Weighted cluster bounds for the t–J model on a two-dimensional net with four-rings and four sites per cell at n = 7/8

Spin-½ electrons move on an infinite two-dimensional lattice with sites A, B, C and D in each cell, and the operators c are projected so that no site is doubly occupied. Each cell's bonds, with the far end's cell offset in brackets, are of four types:
  α: A–B, A–D
  β: A–C, C–A(1,0)
  γ: D–C(0,1), B–C(1,1)
  δ: A–A(1,1)
Coordination numbers are 6 for A, 2 for B and D, and 4 for C.

  H = Σ_bonds [−t T_ij + J(S_i·S_j − (1/4) n_i n_j)],

with T_ij = Σ_σ (c†_iσ c_jσ + h.c.), n_i = n_i↑ + n_i↓ and S_i the spin at i. Here t = 1 and J = 1. There are n = 7/8 electrons per site, or 7/2 per cell, and e is the ground-state energy per site. How well do clusters of 2 to 10 sites bound e from below?

Bounds are rounded outwards (lower ones down, upper ones up), and a tiny safety margin can shift even round values. Unless stated otherwise, gaps and percentages come from the printed numbers.

Single bonds. First write H as a sum of two-site operators h.
  α, 2 per cell (1 = A, 2 = B): h = −T_12 + S_1·S_2 − 0.25 n_1 n_2. With N = 0 to 2 electrons the lowest levels are 0, −1 and −1.
  β, 2 per cell (1 = A, 2 = C): the same h as α.
  γ, 2 per cell (1 = D, 2 = C): the same h as α.
  δ, 1 per cell (1 = A, 2 = A): the same h as α.
The minima add, so e ≥ [2 × (−1) + 2 × (−1) + 2 × (−1) − 1]/4 = −1.7500.

Upper bounds come from trial states. Uncorrelated sites, filled at random, have energy −343/1024. A Fermi sea with one fixed spin direction on each site in a doubled cell (a net spin of 0.06 per site, densities that differ by up to 0.77 on equivalent sites) gives e ≤ −0.8439. Separate strips holding 25/28 of the bonds, in matrix-product states of bond dimension 120, give e ≤ −0.9820. A gap is the distance from a lower bound to −0.9820, relative to the energy −343/1024 + 0.9820 ≈ 0.6470 gained over the uncorrelated sites.

Anderson's clusters. Averaging a ground state over the lattice's symmetries keeps its energy and gives equivalent terms equal means. The equivalent sites are B ~ D. So if a cluster operator h has the same total coefficient, for each type of term, as one cell of H − μ Σ n_i, then 4e − 3.5μ = ⟨h⟩, which is at least the lowest level λ of h over all sectors of particle number and Sᶻ. Each bound has its own best μ, and a cluster's means refer to a mixture of the lowest states of h with the right density. Several clusters (I, II, …) may share h, and then their λ add. In equal sharing, each of them counts once for every symmetric copy that it has per cell. The table gives the lower bound on e when each total is shared equally, and when the shares are optimized. Sites are named by position, so B10 is site B of cell (1,0).
row | sites | shape | bonds | largest sector | equal weights | optimized | gap | seconds
(a) | A00 B00 C00; B00 D10 C11; A00 B00 A11 | path; path; path | 1α 1β; 2γ; 1α 1δ | 6 | −1.5158 | −1.4891 | 78% | <0.1
(b) | A00 B00 C11; A00 C01 A11 | path; path | 1α 1γ; 1β 1δ | 6 | −1.5341 | −1.5122 | 82% | <0.1
(c) | A00 B00 A11 C11 | 4-ring | 1α 1β 1γ 1δ | 12 | −1.3678 | −1.3678 | 60% | <0.1
(d) | A00 B00 D00 C01 A11 | 4-ring, one dangling site | 2α 1β 1γ 1δ | 30 | −1.3192 | −1.2927 | 48% | <0.1
(e) | A00 B00 D10 A11 C11 | 4-ring, one dangling site | 1α 1β 2γ 1δ | 30 | −1.3541 | −1.3167 | 52% | <0.1
(f) | A00 B00 D00 C01 A11 C11 | two 4-rings | 2α 2β 2γ 1δ | 90 | −1.2605 | −1.2605 | 43% | <0.1
(g) | A00 B00 D10 A11 C11 A21 | 4-ring, two dangling sites | 1α 2β 2γ 1δ | 90 | −1.2739 | −1.2385 | 40% | 0.1
(h) | A00 B00 D00 C01 A11 B11 C11 | two 4-rings, one dangling site | 3α 2β 2γ 1δ | 210 | −1.2240 | −1.2193 | 37% | 0.1
(i) | A00 B00 A10 D10 A11 C11 A21 | two 4-rings | 2α 2β 2γ 2δ | 210 | −1.2453 | −1.2258 | 38% | 0.1
(j) | A00 B00 C00 A10 D10 A11 C11 A21 | two 4-rings, four 6-rings | 2α 4β 2γ 2δ | 560 | −1.1886 | −1.1796 | 31% | 0.3
(k) | A00 B00 D00 C01 D10 A11 C11 A21 | two 4-rings, two dangling sites | 2α 3β 3γ 1δ | 560 | −1.2026 | −1.1675 | 29% | 0.6
(l) | A00 B00 C00 A10 D10 A11 B11 C11 A21 | two 4-rings, four 6-rings, one dangling site | 3α 4β 2γ 2δ | 1680 | −1.2173 | −1.1717 | 29% | 2
(m) | A00 B00 D00 C01 A11 B11 C11 D11 A22 | two 4-rings, three dangling sites | 4α 2β 2γ 2δ | 1680 | −1.1850 | −1.1729 | 30% | 0.7
(n) | A00 B00 C00 D00 C01 A10 D10 A11 C11 A21 | three 4-rings, four 6-rings | 3α 5β 3γ 2δ | 4200 | −1.1760 | −1.1329 | 23% | 16
(o) | A00 B00 D00 C01 A11 B11 C11 D11 C12 A22 | three 4-rings, one dangling site | 4α 3β 3γ 2δ | 4200 | −1.1917 | −1.1605 | 28% | 5
With equal weights (l) and (o) each lose to some smaller cluster. Optimized, (k) with 8 sites beats every equal-weight row. At equal size, optimized (g) beats (f) and (k) beats (j) despite having fewer bonds.

Number the sites as listed, from 1. Row (a) has bonds α 12, β 13 in I, γ 13 23 in II and α 12, δ 13 in III. Its optimized weights, at μ = 1.27, round to
  h on I = −0.99 T_12 − 2 T_13 + 1.34 S_1·S_2 + 2 S_1·S_3 − 0.23 n_1 n_2 − 0.5 n_1 n_3 − 0.35 n_1 − 0.66 n_2 − 0.89 n_3.
  h on II = −2(T_13 + T_23)/2 + 2(S_1·S_3 + S_2·S_3)/2 − 0.5(n_1 n_3 + n_2 n_3)/2 − 1.13(n_1 + n_2)/2 − 0.38 n_3.
  h on III = −1.01 T_12 − T_13 + 0.66 S_1·S_2 + S_1·S_3 − 0.27 n_1 n_2 − 0.25 n_1 n_3 − 0.53 n_1 − 0.39 n_3 − 0.75 n_2.
With 0, 1, 2, … electrons the lowest levels are about 0.00, −2.84, −4.344, −4.348 on I; 0.00, −1.89, −3.009, −3.010 on II; 0.00, −1.98, −3.046, −3.045 on III. The proved minima give e ≥ [−4.3476 − 3.0101 − 3.0457 + 1.27 × 3.5]/4 = −1.4896. A separate certificate, not shown, has less rounded coefficients, and its own minima over all particle numbers give −1.4891.

Row (d) has bonds α 12 13, β 45, γ 34, δ 15. Its optimized weights, at μ = 0.41, round to
  h = −0.92 T_12 − 1.08 T_13 − 2 T_45 − 2 T_34 − T_15 + 0.78 S_1·S_2 + 1.22 S_1·S_3 + 2 S_4·S_5 + 2 S_3·S_4 + S_1·S_5 − 1.47 n_1 n_2 + 0.97 n_1 n_3 − 0.5 n_4 n_5 − 0.5 n_3 n_4 − 0.25 n_1 n_5 − 0.17 n_1 − 0.24 n_5 + 0.93 n_2 − 1.75 n_3 − 0.41 n_4.
The levels are about 0.00, −4.01, −6.608, −6.606, −6.606, −6.605. The proved minimum gives e ≥ [−6.6085 + 0.41 × 3.5]/4 ≥ −1.2934. A separate certificate with less rounded coefficients gives −1.2927.

Row (g) has bonds α 12, β 45 56, γ 25 35, δ 14. Its optimized weights, at μ = 0.42, round to
  h = −2 T_12 − 1.38 T_45 − 0.62 T_56 − 1.83 T_25 − 0.17 T_35 − T_14 + 2 S_1·S_2 + 0.91 S_4·S_5 + 1.09 S_5·S_6 + 1.33 S_2·S_5 + 0.67 S_3·S_5 + S_1·S_4 − 0.5 n_1 n_2 + 0.31 n_4 n_5 − 0.81 n_5 n_6 − 0.28 n_2 n_5 − 0.22 n_3 n_5 − 0.25 n_1 n_4 + 0.18 n_1 − 1.27 n_4 + 0.67 n_6 − 1.01 n_2 + 0.17 n_3 − 0.42 n_5.
The levels are about 0.00, −3.87, −6.428, −6.407, −6.426, −6.424, −6.423. The proved minimum gives e ≥ [−6.4278 + 0.42 × 3.5]/4 ≥ −1.2395. A separate certificate with less rounded coefficients gives −1.2385.

Row (j) has bonds α 12 45, β 13 34 67 78, γ 27 57, δ 16 48. In its certificate, at μ = 0.37, h is the sum over rows of the coefficient times the average of the operators.
operators | equal share | mean at equal shares (uncertified) | optimized coefficient, rounded
T_ij on β bonds, total −2:
  T_13, T_34 | 1/2 | 0.50 | −0.89
  T_67, T_78 | 1/2 | 0.04 | −1.11
S_i·S_j on β bonds, total 2:
  S_1·S_3, S_3·S_4 | 1/2 | −0.07 | 1.04
  S_6·S_7, S_7·S_8 | 1/2 | −0.30 | 0.96
n_i n_j on β bonds, total −0.5:
  n_1 n_3, n_3 n_4 | 1/2 | 0.46 | −1.06
  n_6 n_7, n_7 n_8 | 1/2 | 0.91 | 0.56
n_i on A, total −0.37:
  n_1, n_4 | 1/2 | 0.83 | 0.71
  n_6, n_8 | 1/2 | 0.98 | −1.08
n_i on C, total −0.37:
  n_3 | 1/2 | 0.63 | 0.66
  n_7 | 1/2 | 0.93 | −1.03
The terms that leave no choice add −2(T_12 + T_45)/2 − 2(T_27 + T_57)/2 − (T_16 + T_48)/2 + 2(S_1·S_2 + S_4·S_5)/2 − 0.5(n_1 n_2 + n_4 n_5)/2 + 2(S_2·S_7 + S_5·S_7)/2 − 0.5(n_2 n_7 + n_5 n_7)/2 + (S_1·S_6 + S_4·S_8)/2 − 0.25(n_1 n_6 + n_4 n_8)/2 − 0.74(n_2 + n_5)/2.
The levels are about 0.00, −2.56, −4.33, −5.28, −5.91, −6.015, −6.000, −6.015, −6.012. The proved minimum gives e ≥ [−6.0148 + 0.37 × 3.5]/4 ≥ −1.1800. A separate certificate with less rounded coefficients gives −1.1796. Equal weights let ⟨T_13⟩ exceed ⟨T_67⟩ by 0.46, and the optimum brings both to about 0.18.

Reweighting (j) gains 0.0090, or 4.4% of its gap at equal weights. By the unrounded bounds of separate runs, reweighting only S_i·S_j gives 46% of that gain, only T_ij gives 44%, only n_i n_j gives 40% and only n_i gives 38%. Reweighting all but S_i·S_j gives 99%, all but T_ij gives 99%, all but n_i n_j gives 88% and all but n_i gives 68%.

The gap 0.1976 of (j) splits among the terms of H by the difference of their uncertified means:
term | coefficient per site | mean in the bound | in the best trial state | part of the gap
T_ij on α bonds | −0.5 | 0.219 | 0.150 | 0.035
T_ij on β bonds | −0.5 | 0.183 | 0.071 | 0.056
T_ij on γ bonds | −0.5 | 0.150 | 0.245 | −0.048
T_ij on δ bonds | −0.25 | 0.219 | 0.036 | 0.046
S_i·S_j on α bonds | 0.5 | −0.383 | −0.275 | 0.054
n_i n_j on α bonds | −0.125 | 0.749 | 0.782 | −0.004
S_i·S_j on β bonds | 0.5 | −0.218 | −0.152 | 0.033
n_i n_j on β bonds | −0.125 | 0.751 | 0.815 | −0.008
S_i·S_j on γ bonds | 0.5 | −0.301 | −0.284 | 0.009
n_i n_j on γ bonds | −0.125 | 0.794 | 0.727 | 0.008
S_i·S_j on δ bonds | 0.25 | −0.263 | −0.160 | 0.026
n_i n_j on δ bonds | −0.0625 | 0.723 | 0.860 | −0.009

Result: −1.1329 ≤ e ≤ −0.9820, a gap of 23%. The lower bound comes from row (n), by a separate certificate that is not shown. The best mean-field energy found, −0.8439, is too high by 0.1381 to 0.2890.